A sum of squares for a multi-spin Ising model in a transverse field on an infinite comb

Each site has a spin ½ with Pauli matrices X, Y, Z, and a string is a product of these. H is the sum of h over all shifts of the site numbers by multiples of 2. Enclose the ground-state energy per cell, e₀, for
  (a) h = 3Z₁Z₂Z₃ − 2Z₁Z₃Z₄ − 2Z₁Z₃Z₅ − 5X₁ − 4X₂
  (b) h = −2Z₁Z₂Z₃ − 2Z₁Z₃Z₄ − 4Z₁Z₃Z₅ − 5X₁ − X₂

Bounds are rounded outwards (lower ones down, upper ones up). Unless stated otherwise, percentages come from the rounded numbers as printed.

(a) Giving each term its own lowest eigenvalue, e₀ ≥ −16. The aim is to write the energy as a constant plus squares A†A, whose means cannot be negative. H is unchanged by shifts. Average the ground state over them, and write ≃ between operators that then have equal means. In A†A, two strings with real coefficients leave a cross term only if they commute, and a relative factor i reverses that. Take
  A₁ = 4 − 2Z₁Z₃Z₅ − 4X₃ + iZ₁Y₂Z₃ − 2iZ₁Y₃Z₄
    A₁†A₁ = 41 − 16Z₁Z₃Z₅ − 32X₃ + 8X₃Z₄Z₅ − 8Z₁Y₂Y₃ − 16Z₁Z₃Z₄ ≃ 41 − 16Z₁Z₃Z₅ − 32X₁ + 8X₁Z₂Z₃ − 8Z₁Y₂Y₃ − 16Z₁Z₃Z₄
  A₂ = 3 + 2Z₁Z₂Z₃ − 2X₂ − iY₁ − iZ₁Z₂Y₃
    A₂†A₂ = 19 + 12Z₁Z₂Z₃ − 12X₂ − 4X₁Z₂Z₃ − 4X₃ + 4Z₁Y₂Y₃ ≃ 19 + 12Z₁Z₂Z₃ − 12X₂ − 4X₁Z₂Z₃ − 4X₁ + 4Z₁Y₂Y₃
Let W = A₁†A₁ + 2A₂†A₂, and compare it with the energy term by term:
operator | coefficient in W | in 8h
Z₁Z₂Z₃ | 2·12 = 24 | 24
Z₁Z₃Z₄ | −16 | −16
Z₁Z₃Z₅ | −16 | −16
X₁ | −32 + 2·(−4) = −40 | −40
X₂ | 2·(−12) = −24 | −32
X₁Z₂Z₃ | 8 + 2·(−4) = 0 | 0
Z₁Y₂Y₃ | −8 + 2·4 = 0 | 0
1 | 41 + 2·19 = 79 | 0
So 8h ≃ W − 79 − 8X₂. As ⟨W⟩ ≥ 0 and no string's mean exceeds 1 in size, e₀ ≥ (−79 − 8)/8 = −87/8 = −10.875.

For an upper bound, start from the state with X₁ = X₂ = 1, repeated every two sites. With c = cos θ and s = sin θ, U = exp(iθG/2) has U†PU = cP + i·sPG if P anticommutes with G. Apply U, with all its repeats, for
  G = Z₁Y₂Z₃, c₁ = 40/41, s₁ = −9/41
Only products of the fixed strings have nonzero means in the starting state, so ⟨Z₁Z₂Z₃⟩ = s₁ = −9/41, ⟨Z₁Z₃Z₄⟩ = ⟨Z₁Z₃Z₅⟩ = 0, ⟨X₁⟩ = c₁² = 1600/1681, ⟨X₂⟩ = c₁ = 40/41. This gives ⟨h⟩ = 3·(−9/41) − 5·(1600/1681) − 4·(40/41) ≤ −9.3200.

Hence −10.875 ≤ e₀ ≤ −9.3200, a gap of 17% of the trial energy's depth below the spectrum's mean (at 0). A ring of 12 sites gives −9.671 (uncertified). Of the unrounded lower bound's slack in that ring, in shares rounded to add up, the squares in turn hold 59%, 36%, and the leftover terms 5%.

(b) Term by term, e₀ ≥ −14. Average as before. Take
  A₁ = 10 − 4X₂ − 3Z₂Z₃ − 2Z₂Z₄ − 3Z₂Z₅
    A₁² = 138 − 80X₂ − 60Z₂Z₃ − 40Z₂Z₄ − 60Z₂Z₅ + 12Z₃Z₄ + 18Z₃Z₅ + 12Z₄Z₅ ≃ 138 − 80X₂ − 48Z₂Z₃ − 40Z₂Z₄ − 60Z₂Z₅ + 12Z₁Z₂ + 18Z₁Z₃
  A₂ = 5X₃ − 3X₅ + 3iY₁Z₃Z₅ + 5iY₃Z₅Z₇ − 3iZ₃Y₅Z₇
    A₂†A₂ = 77 − 60X₃X₅ + 30Y₁Y₃Z₅ − 68Z₃Z₅Z₇ − 60Y₃Y₅Z₇ − 18Y₁Z₃Y₅ ≃ 77 − 60X₁X₃ − 30Y₁Y₃Z₅ − 68Z₁Z₃Z₅ − 18Y₁Z₃Y₅
  A₃ = 8 − 2Z₃Z₄Z₅ − 2Z₃Z₅Z₆ − 3Z₃Z₅Z₇ − 3X₃ − 2X₅ − iY₁Z₃Z₅
    A₃†A₃ = 95 − 32Z₃Z₄Z₅ − 32Z₃Z₅Z₆ − 48Z₃Z₅Z₇ − 48X₃ − 32X₅ + 8Z₄Z₆ + 12Z₄Z₇ + 12Z₆Z₇ + 12X₃X₅ + 6Y₁Y₃Z₅ + 4Y₁Z₃Y₅ ≃ 95 − 32Z₁Z₂Z₃ − 32Z₁Z₃Z₄ − 48Z₁Z₃Z₅ − 80X₁ + 8Z₂Z₄ + 12Z₂Z₅ + 12Z₂Z₃ + 12X₁X₃ + 6Y₁Y₃Z₅ + 4Y₁Z₃Y₅
Let W = A₁² + A₂†A₂ + 5A₃†A₃:
operator | in W | in 80h
Z₁Z₂Z₃ | 5·(−32) = −160 | −160
Z₁Z₃Z₄ | 5·(−32) = −160 | −160
Z₁Z₃Z₅ | −68 + 5·(−48) = −308 | −320
X₁ | 5·(−80) = −400 | −400
X₂ | −80 | −80
Z₂Z₃ | −48 + 5·12 = 12 | 0
Z₂Z₄ | −40 + 5·8 = 0 | 0
Z₂Z₅ | −60 + 5·12 = 0 | 0
Z₁Z₂ | 12 | 0
Z₁Z₃ | 18 | 0
X₁X₃ | −60 + 5·12 = 0 | 0
Y₁Y₃Z₅ | −30 + 5·6 = 0 | 0
Y₁Z₃Y₅ | −18 + 5·4 = 2 | 0
1 | 138 + 77 + 5·95 = 690 | 0
So 80h ≃ W − 690 − 12Z₁Z₃Z₅ − 12Z₂Z₃ − 12Z₁Z₂ − 18Z₁Z₃ − 2Y₁Z₃Y₅. Thus e₀ ≥ (−690 − 12 − 12 − 12 − 18 − 2)/80 = −9.325.

For an upper bound, take the state (unnormalized, with Z = 1 on ↑), repeated every two sites:
  7|↑↑⟩ + |↑↓⟩ + |↓↑⟩ on sites 1 and 4, with ⟨X₁⟩ = ⟨X₄⟩ = 14/51, ⟨Z₁⟩ = ⟨Z₄⟩ = 49/51, ⟨Z₁Z₄⟩ = 47/51
A term's mean is the product of its parts' means in the blocks. This gives ⟨h⟩ = −2·(49/51)·(49/51)·(49/51) − 2·(47/51)·(49/51) − 4·(49/51)·(49/51)·(49/51) − 5·(14/51) − 14/51 ≤ −8.7393.

Hence −9.325 ≤ e₀ ≤ −8.7393, a gap of 6.7% of the trial energy's depth below the spectrum's mean (at 0). A ring of 12 sites gives −8.789. The squares hold 18%, 24%, 43%, and the leftover terms 15%.